78 electrons in a three-dimensional parabolic dot

N = 78 electrons have H = Σ½(pᵢ² + rᵢ²) + ΣV(rᵢⱼ) on ℝ³, in oscillator units, with V = 1/r for each of 3003 pair distances r. This is Hooke's atom with ω = 1 in atomic units. E is the ground-state energy.

Bounds are rounded outwards (lower ones down, upper ones up). Gaps come from the printed numbers.

Filling shells gives 2 × 1.5 + 6 × 2.5 + 12 × 3.5 + 20 × 4.5 + 30 × 5.5 + 8 × 6.5 = 367 for V = 0, of which 365.5 is internal. Keeping fractions x of the internal kinetic energy and y of the trap leaves 365.5√(xy).

Tangent: convexity in r² gives 1/r ≥ 3/(2 × 4.6) − r²/(2 × 4.6³). Over 3003 pairs that uses 78 × 1/4.6³ = 0.80135 of the trap, so E ≥ 1.5 + 365.5√0.19865 + 4504.5/4.6, at least 1143.64.

Pairs: give them 0.2 of the kinetic energy and 0.84 of the trap, as 0.4p²/78 + 0.84r²/156 + 1/r each. Its levels are certified to be at least 0.3403 if even and 0.3409 if odd, and the Young diagram [2³⁹] allows the most even pairs, (3003 − 1443)/2 = 780. So E ≥ 1.5 + 365.5√(0.8 × 0.16) + 780 × 0.3403 + 2223 × 0.3409 ≥ 1155.51. Giving them everything, as Hall and Post do, yields 1129.56.

Onsager: centre a countercharge 78 on the centre of mass, ρ = 0, filling a ball of radius 4.55. Its potential is at least 117(1 − ρ²/62.1075)/4.55, and its self-energy is 3650.4/4.55. Spreading each electron in a ball of radius 4.55/∛78 costs at most 0.9∛78/4.55. As field energy is positive, ΣV + 0.82806 × ½Σρᵢ² ≥ 1 × (1203.429 − 65.921) up to rounding, so E ≥ 1.5 + 365.5√0.17194 + 1137.508, at least 1290.56.

From above, average the C(42, 8) determinants of least quanta at internal frequency Ω. By relative quanta q, with 1/r in units of √(Ω/2π):
q | pairs | ⟨1/r⟩ | product
0 | 121.489 | 2 | 242.978
1 | 654.297 | 4/3 | 872.396
2 | 272.204 | 7/6 | 317.571
3 | 820.427 | 1 | 820.427
4 | 238.508 | 11/12 | 218.632
5 | 541.102 | 5/6 | 450.918
6 | 118.461 | 25/32 | 92.548
7 | 191.552 | 35/48 | 139.673
8 | 26.322 | 133/192 | 18.233
9 | 18.110 | 21/32 | 11.885
10 | 0.528 | 161/256 | 0.332
The sum is 3185.593, so the energy is 1.5 + 182.75(Ω + 1/Ω) + 1270.868√Ω, and Ω = 0.39 gives E ≤ 1335.02.

Relative to the shift 1335.02 − 367, the gaps are 20% for the tangent, 19% for pairs and 4.6% for Onsager, so 1290.56 ≤ E ≤ 1335.02.

For other N:
N | free | tangent point | tangent bound | radius | Onsager | Ω | upper
39 | 145.5 | 3.8 | 371.44 | 3.7 | 408.37 | 0.47 | 427.49
77 | 360.5 | 4.6 | 1119.72 | 4.5 | 1263.12 | 0.39 | 1306.82
79 | 373.5 | 4.6 | 1167.63 | 4.55 | 1318.34 | 0.39 | 1363.45
156 | 918 | 5.65 | 3548.06 | 5.6 | 4083.98 | 0.32 | 4185.83